Eight protons and eight neutrons in the 0g9/2 shell with an attraction in J = 1 pairs alone: bounds on the lowest T = 0 level

Eight protons and eight neutrons occupy one j = 9/2 orbit, a finite basis of 20 states. In MeV,
H = −n₁,
where n_J counts the pairs of angular momentum J = 0, …, 9 (isospin 1 for even J, 0 for odd). The lowest level thus has as many J = 1 pairs as its quantum numbers permit. Bound E, the lowest of the 57 levels with isospin T = 0 and any total spin I.

Bounds are rounded outwards (lower ones down, upper ones up). Gaps and percentages come from the printed numbers.

⟨H⟩ depends only on the mean n_J ≥ 0, so minimizing it under any conditions that every state obeys bounds E from below. There are 16·15/2 = 120 pairs, so E ≥ 120·(−1) = −120. Written as a sum over pairs, T² fixes Y = n₀ + n₂ + n₄ + n₆ + n₈ at T(T + 1)/2 + 3·16·14/8 = 84. These sum rules give −36.00, at n₀ = 84 and n₁ = 36.

The square of the rank-k multipole operator (k = 1, …, 9) can't be negative. Recoupled into pairs, it is G_k = 16 + 2 Σ R_k(J) n_J ≥ 0, with R_k(J) = −10(−1)^J{9/2 9/2 J; 9/2 9/2 k} (a 6j symbol). The isovector one (k ≥ 1) is G′_k = 48 + 2 (Σ_(J even) − 3 Σ_(J odd)) R_k(J) n_J ≥ 0. The four holes form pairs too. In a channel of w = 2J + 1 (singlet) or 3(2J + 1) (triplet) states, reordering the operators counts h_J = n_J + w(1 − 2·16/20) ≥ 0 of them, so n₀ ≥ 9/5, n₁ ≥ 9/5, n₂ ≥ 9, n₃ ≥ 21/5, n₄ ≥ 81/5, n₅ ≥ 33/5, n₆ ≥ 117/5, n₇ ≥ 9, n₈ ≥ 153/5 and n₉ ≥ 57/5. The SO(5) quasi-spin Casimir gives n₀ = [(16 − v)(10 − v)/4 + t(t + 1)]/10 at seniority v and reduced isospin t. State counting allows (v, t) = (0, 0), (2, 1) and (4, 0), with n₀ = 4, 3 and 9/5, so n₀ ≤ 4.

Of these 29 inequalities the minimum violates 17. Each step imposes the violated one that raises the bound most. Only the closest runners-up are named, and bounds come from the unrounded minima.
1. G′₉ = 48 − (92378 n₀ + 226746 n₁ + 50388 n₂ + 81396 n₃ + 11628 n₄ + 11628 n₅ + 969 n₆ + 513 n₇ + 19 n₈ + 3 n₉)/46189 is −297 there. Imposing G′₉ ≥ 0 gives E ≥ −9.78, at n₁ ≈ 9.77, n₈ = 84 and n₉ ≈ 26.23. In its place, n₉ ≥ 57/5 would give −24.60, n₇ ≥ 9 would give −27.00 and n₅ ≥ 33/5 would give −29.40.
2. Imposing n₂ ≥ 9 gives E ≥ −7.78, at n₁ ≈ 7.77, n₂ = 9, n₈ = 75 and n₉ ≈ 28.23. In its place, n₃ ≥ 21/5 would give −8.27, n₄ ≥ 81/5 would give −8.95 and n₀ ≥ 9/5 would give −9.04.
3. Imposing n₃ ≥ 21/5 gives E ≥ −6.27, at n₁ ≈ 6.26, n₂ = 9, n₃ = 21/5, n₈ = 75 and n₉ ≈ 25.54. In its place, n₄ ≥ 81/5 would give −6.95.
4. Imposing n₄ ≥ 81/5 gives E ≥ −5.44, at n₁ ≈ 5.43, n₂ = 9, n₃ = 21/5, n₄ = 81/5, n₈ = 294/5 and n₉ ≈ 26.37. In its place, n₀ ≥ 9/5 would give −5.54.
5. Imposing n₀ ≥ 9/5 gives E ≥ −4.71, at n₀ = 9/5, n₁ ≈ 4.70, n₂ = 9, n₃ = 21/5, n₄ = 81/5, n₈ = 57 and n₉ ≈ 27.10. In its place, n₅ ≥ 33/5 would give −5.10.
6. Imposing n₅ ≥ 33/5 gives E ≥ −4.37, at n₀ = 9/5, n₁ ≈ 4.36, n₂ = 9, n₃ = 21/5, n₄ = 81/5, n₅ = 33/5, n₈ = 57 and n₉ ≈ 20.84. In its place, n₆ ≥ 117/5 would give −4.61.
7. Imposing n₆ ≥ 117/5 gives E ≥ −4.27, at n₀ = 9/5, n₁ ≈ 4.26, n₂ = 9, n₃ = 21/5, n₄ = 81/5, n₅ = 33/5, n₆ = 117/5, n₈ = 168/5 and n₉ ≈ 20.94. In its place, G₄ (which was −36) would give −4.27.
8. G′₂ = 48 + (66 n₀ − 174 n₁ + 43 n₂ − 69 n₃ + n₄ + 57 n₅ − 32 n₆ + 96 n₇ − 12 n₈ − 108 n₉)/33 is −59.5 there. Imposing G′₂ ≥ 0 gives E ≥ −4.25, at n₀ = 9/5, n₁ ≈ 4.24, n₂ = 9, n₃ = 21/5, n₄ = 81/5, n₅ = 33/5, n₆ = 117/5, n₇ ≈ 9.61, n₈ = 168/5 and n₉ ≈ 11.34. In its place, n₇ ≥ 9 would give −4.25.
9. Imposing n₉ ≥ 57/5 gives E ≥ −4.23, at n₀ = 9/5, n₁ ≈ 4.22, n₂ = 9, n₃ = 21/5, n₄ ≈ 16.63, n₅ = 33/5, n₆ = 117/5, n₇ ≈ 9.58, n₈ ≈ 33.17 and n₉ = 57/5. In its place, G₃ (which was −3.0) would give −4.24.
10. G₃ = 16 − (6006 n₀ + 4550 n₁ + 2093 n₂ − 555 n₃ − 2429 n₄ − 2709 n₅ − 1120 n₆ + 1568 n₇ + 2940 n₈ − 1764 n₉)/3003 is −2.14 there. Imposing G₃ ≥ 0 gives E ≥ −4.19, at n₀ = 9/5, n₁ ≈ 4.19, n₂ = 9, n₃ = 21/5, n₄ ≈ 17.20, n₅ = 33/5, n₆ ≈ 24.21, n₇ ≈ 9.61, n₈ ≈ 31.80 and n₉ = 57/5. In its place, G′₄ (which was −0.13) would give −4.22.
11. G₁ = 16 − (198 n₀ + 190 n₁ + 174 n₂ + 150 n₃ + 118 n₄ + 78 n₅ + 30 n₆ − 26 n₇ − 90 n₈ − 162 n₉)/99 is −0.77 there. Imposing G₁ ≥ 0 gives E ≥ −4.08, at n₀ = 9/5, n₁ = 224/55, n₂ = 9, n₃ = 21/5, n₄ ≈ 16.87, n₅ ≈ 7.70, n₆ = 117/5, n₇ ≈ 8.62, n₈ ≈ 32.93 and n₉ = 57/5.
12. Imposing n₇ ≥ 9 gains nothing, but moves the minimum to n₀ = 9/5, n₁ = 224/55, n₂ = 9, n₃ = 21/5, n₄ ≈ 16.69, n₅ = 403/55, n₆ ≈ 24.02, n₇ = 9, n₈ ≈ 32.48 and n₉ = 57/5.
Now all 29 hold, and G′₉, n₄ ≥ 81/5, n₅ ≥ 33/5 and n₆ ≥ 117/5 are no longer tight. The linear program's multipliers give a certificate, in which no term after the first is negative in this sector. Using Σ n_J = 120,
H = −224/55 + (1/4) h₂ + (13/28) h₃ + (5/11) h₀ + (1/16) G′₂ + (13/80) G₃ + (3/20) G₁ + (2/11) (Y − 84) ≥ −224/55.
Leaving out one group at a time, the linear program falls to −5.02 without the hole pairs, to −4.41 without the G′_k and to −4.22 without the odd-rank G_k, and can spare seniority or the even-rank G_k.

Trial states in this sector bound E from above. The one of seniority 0, with n_J ≈ 4.00, 1.96, 9.09, 4.58, 16.36, 7.20, 23.64, 9.82, 30.91, 12.44, gives E ≤ −1.96. The best T = 0 vector in 145 determinants (50 ms), with n_J ≈ 1.84, 3.62, 9.22, 4.40, 16.75, 6.86, 24.43, 9.40, 31.77, 11.71, gives E ≤ −3.624. The best vector's excess of 0.456 MeV over −4.08 comes from the certificate's terms (multiplier times value in the unrounded state), led by (13/80)·0.947 for G₃ (34%), (13/28)·0.205 for h₃ (21%), (1/16)·1.48 for G′₂ (20%), (1/4)·0.215 for h₂ (12%) and (3/20)·0.242 for G₁ (8%).

For O of the form a†a†a† (T1) or a†a†a (T2), the three-body terms of O†O + OO† ≥ 0 cancel, which leaves 49 matrix conditions on the n_J, of size ≤ 10. Another minimum of the linear program violates 23, above all T2 at rank 1/2 and isospin 1/2. With all 49, a minimum (uncertified) has n_J ≈ 1.80, 3.71, 9.00, 4.35, 16.65, 6.64, 25.16, 9.79, 31.39, 11.51.
conditions | E ≥ | gap | time
sum rules | −36.00 | 1950% | <1 ms
linear program | −4.08 | 27% | 4 ms
+ T1 | −4.08 | 27% | 20 ms
+ T2 | −3.715 | 5.5% | 70 ms
Gaps to the upper bound are shares of the 1.660 MeV of binding below −1.964, the mean energy of all T = 0 states. So −3.715 ≤ E ≤ −3.624 MeV, with the lower bound from the T2 row, whose own certificate isn't printed.

At fixed I, Σ J(J + 1) n_J is fixed too, and each spin gets its own two lower bounds and upper bound. Here are eight of them.
I | levels | linear program | + T1, T2 | E ≤
0 | 3 | −4.08 | −3.72 | −3.22
2 | 6 | −4.04 | −3.72 | −3.62
3 | 2 | −4.00 | −3.70 | −2.73
4 | 7 | −3.96 | −3.65 | −2.82
5 | 4 | −3.90 | −3.60 | −2.63
6 | 7 | −3.82 | −3.53 | −2.83
7 | 4 | −3.74 | −3.45 | −2.47
8 | 7 | −3.64 | −3.36 | −2.88
The lowest T = 0 level lies at or below −3.62. Run on all 15 possible spins, listed or not, the linear program leaves I ≤ 8 for it, the least bound among the rest being −3.53 at I = 9. Adding T1 and T2 leaves I ≤ 4, the least bound among the rest being −3.60 at I = 5.